Hydrogen in a 120° wedge of a ball: local-energy bounds

In atomic units, H = −½∇² − 1/r acts in the 3D continuum region r < 8, 0 < φ < 2π/3, with ψ = 0 at r = 8 and ψ = 0 on the flat part of the boundary. The wave function is regular at r = 0. Bound E, the lowest level with the angular factor (sin θ)^(3/2) sin(3φ/2), from both sides. Levels are counted within that sector.

Bounds, including intermediate ones, are rounded outwards (lower ones down, upper ones up). Gaps and shortfalls come from the printed numbers.

Removing the wall at r = 8 lowers every level, to the Coulomb level n = 3/2 + 1 = 5/2, so E ≥ −1²/(2·2.5²) = −0.08000. A share 0.62 of the kinetic energy holds −1/r above its level n = 5/2, −0.08/0.62. The other 0.38 sees the empty cavity, whose lowest level exceeds 0.206, so E ≥ 0.38·0.206 − 0.08/0.62 ≥ −0.05076. The tangent 1/r ≤ (55/32)/r² + 8/55 turns the empty cavity's Bessel order 2 into 3/4. That function's first positive zero exceeds 3.491, so E ≥ 3.491²/128 − 8/55 ≥ −0.05025.

The angular factor is an eigenfunction of the angular Laplacian with eigenvalue −15/4. Put r = 8x and write the radial function as r^(3/2) f(x). On 0 < x < 1,
  Hf = [−x f″ − 5f′ − 16f]/(128x).
The boundary condition is f(1) = 0. If f > 0 inside, E lies between the extremes of the local energy e = Hf/f (Barta). For e to stay finite, f needs f′(0) = −(16/5)f(0) (the cusp) and f″(1) = −5f′(1).

For f = a₀ + a₁x + a₂x² + a₃x³ that means 16a₀ + 5a₁ = 0, a₀ + a₁ + a₂ + a₃ = 0 and 5a₁ + 12a₂ + 21a₃ = 0, so f = 45 − 144x + 151x² − 52x³ = (1 − x)(45 − 99x + 52x²). It has a zero between 0 and 4/5, since f(4/5) = −23/125, and gives no bound.

Degree 5 allows:
  f = (1 − x)(20 − 44x + 43x² − 21x³ + 4x⁴) = 20 − 64x + 87x² − 64x³ + 25x⁴ − 4x⁵,
  f′ = −64 + 174x − 192x² + 100x³ − 20x⁴,
  f″ = 174 − 384x + 300x² − 80x³,
  128x·Hf = −20x − 48x² + 224x³ − 220x⁴ + 64x⁵,
  e = (−5 − 17x + 39x² − 16x³)/(640 − 1408x + 1376x² − 672x³ + 128x⁴).
Expand both polynomials in x^j(1 − x)^(4 − j):
j | numerator | denominator | ratio
0 | −5 | 640 | −0.0078
1 | −37 | 1152 | −0.0321
2 | −42 | 992 | −0.0423
3 | −9 | 416 | −0.0216
4 | 1 | 64 | 0.0156
The denominators are positive, so f has no other zero and e is a weighted mean of the ratios. Rows 2 and 4, rounded outwards, prove −0.0424 ≤ E ≤ 0.0157. Subdivision sharpens that to −0.0288 ≤ E ≤ 0.0157, with e least near x = 0.56.

Degree 8 does better:
  f = (1 − x)(755 − 1661x + 1762x² − 1214x³ + 610x⁴ − 230x⁵ + 60x⁶ − 8x⁷) = 755 − 2416x + 3423x² − 2976x³ + 1824x⁴ − 840x⁵ + 290x⁶ − 68x⁷ + 8x⁸,
  f′ = −2416 + 6846x − 8928x² + 7296x³ − 4200x⁴ + 1740x⁵ − 476x⁶ + 64x⁷,
  f″ = 6846 − 17856x + 21888x² − 16800x³ + 8700x⁴ − 2856x⁵ + 448x⁶,
  128x·Hf = −2420x + 7728x² − 10752x³ + 8616x⁴ − 3960x⁵ + 596x⁶ + 320x⁷ − 128x⁸,
  e = (−605 + 1327x − 1361x² + 793x³ − 197x⁴ − 48x⁵ + 32x⁶)/(24160 − 53152x + 56384x² − 38848x³ + 19520x⁴ − 7360x⁵ + 1920x⁶ − 256x⁷).
Expand both polynomials in x^j(1 − x)^(7 − j):
j | numerator | denominator | ratio
0 | −605 | 24160 | −0.025041
1 | −2908 | 115968 | −0.025076
2 | −6104 | 244832 | −0.024931
3 | −7282 | 291392 | −0.024990
4 | −5270 | 210528 | −0.025032
5 | −2291 | 92032 | −0.024894
6 | −561 | 22496 | −0.024938
7 | −59 | 2368 | −0.024916
Rows 1 and 5, rounded outwards, prove −0.025076 ≤ E ≤ −0.024893. Subdivision sharpens that to −0.025046 ≤ E ≤ −0.024915, with e least near x = 0.06.

The next level in the sector is Δ ≈ 0.297 higher. Polynomials fitted to flatten e about a numerical solution's energy, checked exactly, give:
degree | lower | upper | gap/Δ | seconds
5 | −0.031 | −0.018 | 0.044 | 0.007
7 | −0.02504 | −0.02492 | 4.0e-4 | 0.009
9 | −0.02497879 | −0.02497828 | 1.7e-6 | 0.01
11 | −0.0249785401 | −0.0249785386 | 5.1e-9 | 0.02

At E ≈ −0.02498 the eigenfunction's series begins 1 − 3.2x + 4.53x² − 3.94x³ + 2.42x⁴ − 1.14x⁵, and f/755 begins 1 − 3.2x + 4.53x² − 3.94x³ + 2.42x⁴ − 1.11x⁵. The printed f of degree 8 has ⟨r⟩ ≈ 4.418, against 4.417 for the eigenfunction (both uncertified). Its bounds are 4.4e-4 Δ apart, while its mean energy is only 5.0e-9 Δ above E (from unrounded values). The comparison bounds fall short of the best upper bound by 0.19 Δ (free atom), 0.087 Δ (shared kinetic energy) and 0.085 Δ (inverse-square tangent).

The sector's lowest level of H + g/r is concave in g, with slope ⟨1/r⟩. Local-energy bounds put it above −0.00007 at g = 0.1, above −0.05044 at g = −0.1 and below −0.02497 at g = 0. The two chords give 0.2490 ≤ ⟨1/r⟩ ≤ 0.2547.